Pairing of 22 active neutrons in the orbits below ²⁰⁸Pb: quasi-spin bounds

Above a frozen core, the model keeps six levels (h9/2, f7/2, i13/2, p3/2, f5/2, p1/2) at ε = 0, 1.1, 1.8, 2.5, 2.8, 3.4 MeV, with room for 5, 4, 7, 2, 3, 1 time-reversed pairs. Of the 22 neutrons, one in h9/2 and one in f5/2 stay unpaired (seniority 2), and their fixed energy 2.8 is left out. With p_j pairs in level j, and S₊ = Σ S_j₊ creating a pair in any state,
H = 2.2 p₂ + 3.6 p₃ + 5 p₄ + 5.6 p₅ + 6.8 p₆ − G S₊S₋, G = 0.4 MeV.
Bound the lowest energy E in this sector.

Bounds are rounded outwards (lower ones down, upper ones up), and the terms that go into them to the safe side. Gaps come from the printed numbers, unless stated otherwise.

Blocking leaves Ω = 4, 4, 7, 2, 2, 1 places for 10 pairs. The levels are quasi-spins 2, 2, 7/2, 1, 1, 1/2, with S_j₊S_j₋ = p_j(Ω_j − p_j + 1). The Fermi sea p = (4, 4, 2, 0, 0, 0) gives E ≤ 16 − 0.4·(4·1 + 4·1 + 2·6) = 8. The total quasi-spin is ≤ 10, so its Casimir gives S₊S₋ ≤ 10·11 = 110 and E ≥ 16 − 0.4·110 = −28. The state φ that attains 110 fills each level to 1/2, and has energy (1/2)·62 − 44 ≤ −13.00.

Pair vibrations (RPA). Close the lowest two levels, with eight pairs and energy 8.8. Let b = S_j₋/√Ω_j above and S_j₊/√Ω_j below. Then b†b is at most the number of excitations and [b, b†] ≤ 1, so Bogoliubov's sum of squares for true bosons, if stable, still bounds H from below. Give the bosons the coupling 0.051, and bound the other 0.349 of G by the Casimir. The modes solve
4/z + 4/(z − 2.2) + 7/(3.6 − z) + 2/(5 − z) + 2/(5.6 − z) + 1/(6.8 − z) = 1/0.051.
At z = 2.965 the left side is at most 1.350 + 5.229 + 11.024 + 0.983 + 0.760 + 0.261 < 1/0.051, so this chemical potential is stable, and the roots below that are ≤ 0.215 and 2.645. Their shifts from the closed levels give the zero-point energy, and the two extra pairs count at the chemical potential, so E ≥ 8.8 + 2·2.965 − (0.215 − 0) − (2.645 − 2.2) − 0.349·110 ≥ −24.32.

Schur complement. The state φ draws 10 of 20 places without replacement, so its energy variance is (10·10/19)·[269.04/20 − (62/20)²] ≤ 20.222. Orthogonal to φ the quasi-spin is ≤ 9, so S₊S₋ ≤ 9·10 and H ≥ 16 − 0.4·90 = −20. The lower root of (−13 − E)(−20 − E) = 20.222 gives E ≥ −22.20.

Two-level pieces. Write H as a sum of five pieces, each with one step of the spectrum and a share of G, so that E is at least the sum of their minima. With q pairs above level k, a piece is tridiagonal in q, for two quasi-spins that Perron–Frobenius makes maximal.
k | piece | quasi-spins | q | lowest ≥
1 | 2.2 q − 0.14 S₊S₋ | 2, 8 | 6 to 10 | 0.838
2 | 1.4 q − 0.12 S₊S₋ | 4, 6 | 2 to 10 | −5.829
3 | 1.4 q − 0.1 S₊S₋ | 15/2, 5/2 | 0 to 5 | −8.431
4 | 0.6 q − 0.032 S₊S₋ | 17/2, 3/2 | 0 to 3 | −2.956
5 | 1.2 q − 0.008 S₊S₋ | 19/2, 1/2 | 0 to 1 | −0.806
Piece 1 has diagonal (3.4, 4.76, 6.68, 9.16, 12.2) and off-diagonal −0.14·(√280, √432, √432, √280). Shifted by −0.838, its pivots are 2.56, 1.78, 1.08, 0.518, 0.76 > 0.
Piece 4 has diagonal (−2.56, −2.088, −1.488, −0.76) and off-diagonal −0.032·(√240, 18, √240). Shifted by 2.956, its pivots are 0.396, 0.247, 0.127, 0.26 > 0.
Piece 5 has diagonal (−0.8, 0.4) and off-diagonal −0.008·(10). Shifted by 0.806, its pivots are 0.00600, 0.14 > 0.
Summing all five, E ≥ −17.19.

Barta. No off-diagonal element of H is positive, so E is at least the least local energy Hψ/ψ of any ψ > 0. With the amplitude Π x_j^p_j on each placement of the 10 pairs, Hψ/ψ = Σ 2ε_j p_j − G[10 + (Σ p_j/x_j)(Σ (Ω_j − p_j) x_j)]. For x = 1, 0.813, 0.667, 0.555, 0.52, 0.482, the five lowest of the 410 fillings p and the highest are
(0, 0, 6, 2, 2, 0): 42.8 − 0.4·(10 + 16.446·8.401) ≥ −16.47
(4, 0, 4, 2, 0, 0): 24.4 − 0.4·(10 + 13.601·6.775) ≥ −16.46
(0, 0, 5, 2, 2, 1): 46 − 0.4·(10 + 17.021·8.586) ≥ −16.46
(4, 0, 2, 2, 2, 0): 28.4 − 0.4·(10 + 14.449·7.069) ≥ −16.46
(4, 0, 6, 0, 0, 0): 21.6 − 0.4·(10 + 12.996·6.551) ≥ −16.46
(0, 4, 5, 0, 0, 1): 33.6 − 0.4·(10 + 14.491·7.484) ≥ −13.79
So E ≥ −16.47.

The projected BCS state (S₁₊ + 0.76 S₂₊ + 0.64 S₃₊ + 0.53 S₄₊ + 0.5 S₅₊ + 0.43 S₆₊)¹⁰|blocked⟩/10! has a squared norm of about 151, the t¹⁰ coefficient of (1 + t)⁴ (1 + 0.5776 t)⁴ (1 + 0.4096 t)⁷ (1 + 0.2809 t)² (1 + 0.25 t)² (1 + 0.1849 t). It has ⟨p⟩ ≈ 2.77, 2.24, 3.28, 0.744, 0.688, 0.277 and, from unrounded values, Σ 2ε_j⟨p_j⟩ ≤ 26.19055 and ⟨S₊S₋⟩ ≥ 104.15349, so E ≤ 26.19055 − 0.4·104.15349 ≤ −15.4708. Barta's least and greatest local energies Hψ/ψ for a converged ψ > 0 (410 components, 20 ms) give −15.4733 ≤ E ≤ −15.4732, with ⟨p⟩ ≈ 2.78, 2.25, 3.27, 0.751, 0.680, 0.277. That upper bound is a gain of 23.4732 MeV on the sea, of which this projected state misses 0.010%.

The column G = 0.4 gives the gap from each lower bound above to −15.4732, as a share of that gain. The other two use their own gains, and retuned, unrounded bounds.
method | G = 0.1 | G = 0.4 | G = 1.6 | time
Casimir | 400% | 53% | 11% | <1 ms
bosons | 195% | 38% | 8.2% | 0.1 s
Schur | 366% | 29% | 0.37% | <1 ms
two-level pieces | 108% | 7.3% | 0.40% | 0.1 s
Barta | 59% | 4.2% | 0.24% | 40 ms